A ladder of bounds on the lowest ¹Σ⁺, ³Σ⁺ and ³Π levels of LiHeH⁴⁺ (line with spacings R and 2R, R = 1.25 bohr)

Two electrons move in the continuum around fixed nuclei: He, Li and H lie on a line in that order, with spacings R and 2R, where R = 1.25. In atomic units Ĥ = h₁ + h₂ + 1/r₁₂, with h = −∇²/2 − 2/r_He − 3/r_Li − 1/r_H. Energies omit the nuclear repulsion, 6/1.25 + 3/2.5 + 2/3.75 ≈ 6.533. The point group is C∞v, of whose rotations about the z axis only multiples of 45° are used to sort the states. In each of the sectors ¹Σ⁺ (totally symmetric), ³Σ⁺ and ³Π (transforming like x), the levels are E₀ ≤ E₁ ≤ …, with each multiplet counted once. Enclose E₀.

Bounds are rounded outwards (lower ones and ρ down, upper ones up). Percentage gaps come from the printed numbers.

The simplest bound unites the centres. With the hydrogen-like g_A = −∇²/2 − 6/r_A, h = (1/3)g_He + (1/2)g_Li + (1/6)g_H, so dropping the repulsion and filling each g's shells gives at least −36 for singlets (1s²) and −22.5 for triplets (1s 2s). The states of h below −0.86 are counted by the eigenvalues above 1 of its Birman–Schwinger kernel. Expanding that in 1950 Sturmians, with a bound on the rest, shows that eigenvalue number 31 is at most 0.975, so there are only 30: 10×σ + 6×π + 3×δ + φ. Gaussian orbitals |i⟩ approximate those, and 4×σ + 2×π more allow for correlation. Bounds on their residuals prove h ≥ Σ eᵢ|i⟩⟨i| − 0.86(1 − P), where P projects on all 38. These are the main ones used below, with their radius about the centre of charge, their mean inverse distance from each kind of centre (which shows where they sit) and their e:

orbital | √⟨r²⟩ | ⟨1/r_He⟩ | ⟨1/r_Li⟩ | ⟨1/r_H⟩ | e
1σ | 0.612 | 0.90 | 2.90 | 0.39 | −6.568
2σ | 1.35 | 2.10 | 1.06 | 0.29 | −4.319
1π | 1.45 | 0.73 | 0.90 | 0.34 | −2.753
3σ | 1.86 | 0.44 | 0.80 | 0.69 | −2.581
4σ | 2.2 | 0.61 | 0.61 | 0.60 | −2.073
5σ | 2.5 | 0.71 | 0.65 | 0.38 | −1.839
2π | 2.2 | 0.58 | 0.56 | 0.38 | −1.779
3π | 3.0 | 0.40 | 0.49 | 0.31 | −1.467
4π | 3.3 | 0.37 | 0.36 | 0.40 | −1.169

¹Σ⁺ has 14·15/2 (σ⊗σ) + 8·9/2 (π⊗π) + 3·4/2 (δ⊗δ) + 1·2/2 (φ⊗φ) = 148 configurations. ³Σ⁺ has 14·13/2 (σ⊗σ) + 8·7/2 (π⊗π) + 3·2/2 (δ⊗δ) = 122 configurations. ³Π has 14·8 (σ⊗π) + 8·3 (π⊗δ) + 3·1 (δ⊗φ) = 139 configurations. Without repulsion a configuration has its bare energy, the sum of its e. A state with an electron outside P is only known to lie above −6.568 − 0.86 = −7.428, a ceiling on every bound from these orbitals. Bazley's projection restores part of the repulsion: by Cauchy–Schwarz, 1/r₁₂ is at least the operator that is (Q r₁₂ Q)⁻¹ on a set Q of configurations and 0 elsewhere, so that replacement lowers every level.

Alone in Q, a configuration is lifted by 1/⟨r₁₂⟩, which is less than its true ⟨1/r₁₂⟩, while the others stay at their bare energies. The lowest few are:

sector | configuration | bare | ⟨r₁₂⟩ | bare + 1/⟨r₁₂⟩ | ⟨1/r₁₂⟩
¹Σ⁺ | (1σ)² | −6.568 − 6.568 = −13.136 | 0.7614 | −11.82 | 1.81
¹Σ⁺ | 1σ 2σ | −6.568 − 4.319 = −10.887 | 1.217 | −10.07 | 1.12
¹Σ⁺ | 1σ 3σ | −6.568 − 2.581 = −9.149 | 1.837 | −8.60 | 0.754
¹Σ⁺ | 1σ 4σ | −6.568 − 2.073 = −8.641 | 2.107 | −8.17 | 0.594
³Σ⁺ | 1σ 2σ | −6.568 − 4.319 = −10.887 | 1.414 | −10.18 | 0.799
³Σ⁺ | 1σ 3σ | −6.568 − 2.581 = −9.149 | 1.880 | −8.62 | 0.630
³Σ⁺ | 1σ 4σ | −6.568 − 2.073 = −8.641 | 2.117 | −8.17 | 0.555
³Σ⁺ | 1σ 5σ | −6.568 − 1.839 = −8.407 | 2.300 | −7.97 | 0.561
³Π | 1σ 1π | −6.568 − 2.753 = −9.321 | 1.497 | −8.65 | 0.790
³Π | 1σ 2π | −6.568 − 1.779 = −8.347 | 2.135 | −7.88 | 0.548
³Π | 1σ 3π | −6.568 − 1.467 = −8.035 | 2.873 | −7.69 | 0.445
³Π | 1σ 4π | −6.568 − 1.169 = −7.737 | 3.172 | −7.42 | 0.362

With Q made of all configurations of the lowest orbitals (18 s in all), each sector's first two levels are bounded as follows:

orbitals | size of Q in ¹Σ⁺ | E₀ ≥ | E₁ ≥ | size of Q in ³Σ⁺ | E₀ ≥ | E₁ ≥ | size of Q in ³Π | E₀ ≥ | E₁ ≥
1 | 1 | −11.823 | −10.887 | 0 | −10.887 | −9.149 | 0 | −9.321 | −8.347
2 | 3 | −11.789 | −10.001 | 1 | −10.180 | −9.149 | 0 | −9.321 | −8.347
4 | 4 | −11.782 | −10.001 | 1 | −10.180 | −9.149 | 2 | −8.653 | −8.347
5 | 7 | −11.759 | −9.999 | 3 | −10.174 | −8.641 | 3 | −8.649 | −8.347
7 | 16 | −11.749 | −9.969 | 10 | −10.158 | −8.610 | 5 | −8.646 | −8.347
12 | 25 | −11.740 | −9.964 | 16 | −10.155 | −8.597 | 14 | −8.642 | −8.035
18 | 47 | −11.733 | −9.961 | 34 | −10.154 | −8.592 | 36 | −8.622 | −7.874
30 | 83 | −11.726 | −9.952 | 63 | −10.149 | −8.589 | 81 | −8.616 | −7.863
34 | 113 | −11.709 | −9.926 | 90 | −10.139 | −8.586 | 108 | −8.613 | −7.855
38 | 148 | −11.620 | −9.874 | 122 | −10.117 | −8.574 | 139 | −8.591 | −7.853

For a normalized ψ of K symmetrized correlated Gaussians, λ = ⟨Ĥ⟩ is an upper bound and r = (Ĥ − λ)ψ is the residual. If λ < ρ ≤ E₁, then (Ĥ − E₀)(Ĥ − ρ) ≥ 0, which gives Temple's E₀ ≥ λ − ‖r‖²/(ρ − λ). Even with half its kinetic energy, h is certified to stay above −12.1. So with T the electrons' kinetic energy and any s > 0, Ĥ + c ≥ (T + s)/2 for c = 24.2 + s/2. Dividing the product by Ĥ + c discounts the residual's short wavelengths, and gives the weighted bound E₀ ≥ λ − μ(ρ + c)/(ρ − λ) for a certified μ ≥ 2⟨r|(T + s)⁻¹|r⟩. Both norms are rounded up far enough to cover the rounding of λ.

¹Σ⁺ has ρ = −9.874, s = 5 and c = 26.7:

K | λ | ‖r‖² | μ | Temple's bound | weighted bound | seconds
4 | −11.369 | 25.8 | 0.218 | −28.7 | −13.823 | 0.05
8 | −11.466 | 17.4 | 0.0742 | −22.4 | −12.251 | 0.1
16 | −11.492 | 8.85 | 0.0158 | −16.97 | −11.657 | 0.3
32 | −11.4988 | 4.68 | 0.00240 | −14.38 | −11.5237 | 0.6
64 | −11.49978 | 1.76 | 0.000203 | −12.59 | −11.50189 | 2.2
128 | −11.499854 | 0.687 | 1.43×10⁻⁵ | −11.923 | −11.500002 | 7.9
256 | −11.4998591 | 0.316 | 1.72×10⁻⁶ | −11.695 | −11.4998770 | 28

In the last row ρ − λ = 1.6258591, so the weighted bound subtracts 1.72×10⁻⁶·16.826/1.6258591 ≤ 0.0000179.

³Σ⁺ has ρ = −8.574, s = 5 and c = 26.7:

K | λ | ‖r‖² | μ | Temple's bound | weighted bound | seconds
4 | −9.977 | 22.5 | 0.200 | −26.1 | −12.561 | 0.08
8 | −10.063 | 14.9 | 0.0674 | −20.1 | −10.884 | 0.2
16 | −10.094 | 9.35 | 0.0168 | −16.25 | −10.295 | 0.4
32 | −10.1007 | 3.73 | 0.00217 | −12.55 | −10.1265 | 1
64 | −10.10162 | 1.55 | 0.000243 | −11.12 | −10.10451 | 2.7
128 | −10.101715 | 0.646 | 2.22×10⁻⁵ | −10.525 | −10.101979 | 8.1
256 | −10.1017224 | 0.301 | 3.02×10⁻⁶ | −10.299 | −10.1017583 | 29

In the last row ρ − λ = 1.5277224, so the weighted bound subtracts 3.02×10⁻⁶·18.126/1.5277224 ≤ 0.0000359.

³Π has ρ = −7.853, s = 5 and c = 26.7 (its Gaussians also reach ³Φ, which Bazley's bound puts above −7.428):

K | λ | ‖r‖² | μ | Temple's bound | weighted bound | seconds
4 | −8.479 | 15.7 | 0.120 | −33.6 | −12.092 | 0.08
8 | −8.542 | 9.59 | 0.0382 | −22.5 | −9.587 | 0.2
16 | −8.566 | 5.64 | 0.0103 | −16.48 | −8.839 | 0.4
32 | −8.5710 | 2.64 | 0.00196 | −12.25 | −8.6225 | 1.0
64 | −8.57183 | 1.52 | 0.000380 | −10.69 | −8.58180 | 2.8
128 | −8.57196 | 0.474 | 7.91×10⁻⁵ | −9.232 | −8.57404 | 8.5
256 | −8.571987 | 0.405 | 1.92×10⁻⁵ | −9.136 | −8.572491 | 37

In the last row ρ − λ = 0.718987, so the weighted bound subtracts 1.92×10⁻⁵·18.847/0.718987 ≤ 0.000504.

Here are the lower bounds together. In brackets is each one's gap to the best upper bound, relative to the ionization energy (the ion's ground energy, from a separate trial function, less this level's upper bound: −6.563 + 11.499 = 4.936 for ¹Σ⁺, −6.563 + 10.101 = 3.538 for ³Σ⁺, −6.563 + 8.571 = 2.008 for ³Π).

method | ¹Σ⁺ | ³Σ⁺ | ³Π
united centres | −36 (496%) | −22.5 (350%) | −22.5 (694%)
bare | −13.136 (33%) | −10.887 (22%) | −9.321 (37%)
Bazley, one configuration | −11.823 (6.5%) | −10.180 (2.2%) | −8.653 (4.0%)
Bazley, 38 orbitals | −11.620 (2.4%) | −10.117 (0.43%) | −8.591 (0.95%)
Temple | −11.695 (4.0%) | −10.299 (5.6%) | −9.136 (28%)
weighted | −11.4998770 (0.00036%) | −10.1017583 (0.0010%) | −8.572491 (0.025%)
E₀ ∈ | [−11.4998770, −11.4998591] | [−10.1017583, −10.1017224] | [−8.572491, −8.571987]

³Σ⁺ − ¹Σ⁺ is in [1.3981008, 1.3981546], and the first row whose bound on ³Σ⁺ proves that order is "bare". ³Π − ¹Σ⁺ is in [2.9273681, 2.9278900], and the first row whose bound on ³Π proves that order is "bare". Adding at least 6.533 for the centres puts ¹Σ⁺ above −4.967, at least 2.255 above separated ground-state Li⁺ + He²⁺ + H⁺ (at most −(3 − 5/16)² ≤ −7.222, by a screened 1s² trial function). Adding at least 6.533 for the centres puts ³Σ⁺ above −3.569, at least 2.931 above separated ground-state Li²⁺ + He⁺ + H⁺ (−9/2 − 2 = −6.5). The lowest triplet is ³Σ⁺, as the same methods give ³Π ≥ −8.572491, ³Δ ≥ −7.689 and at least −7.428 in every other sector. The last trial functions have these means, which are not bounds (Σ runs over the electrons, and equivalent centres are averaged):

state | kinetic energy | r₁₂ | 1/r₁₂ | Σ1/r_He | Σ1/r_Li | Σ1/r_H
¹Σ⁺ | 7.011 | 0.930 | 1.452 | 2.008 | 5.064 | 0.755
³Σ⁺ | 7.421 | 1.48 | 0.761 | 2.972 | 3.888 | 0.676
³Π | 5.553 | 1.69 | 0.698 | 1.602 | 3.635 | 0.716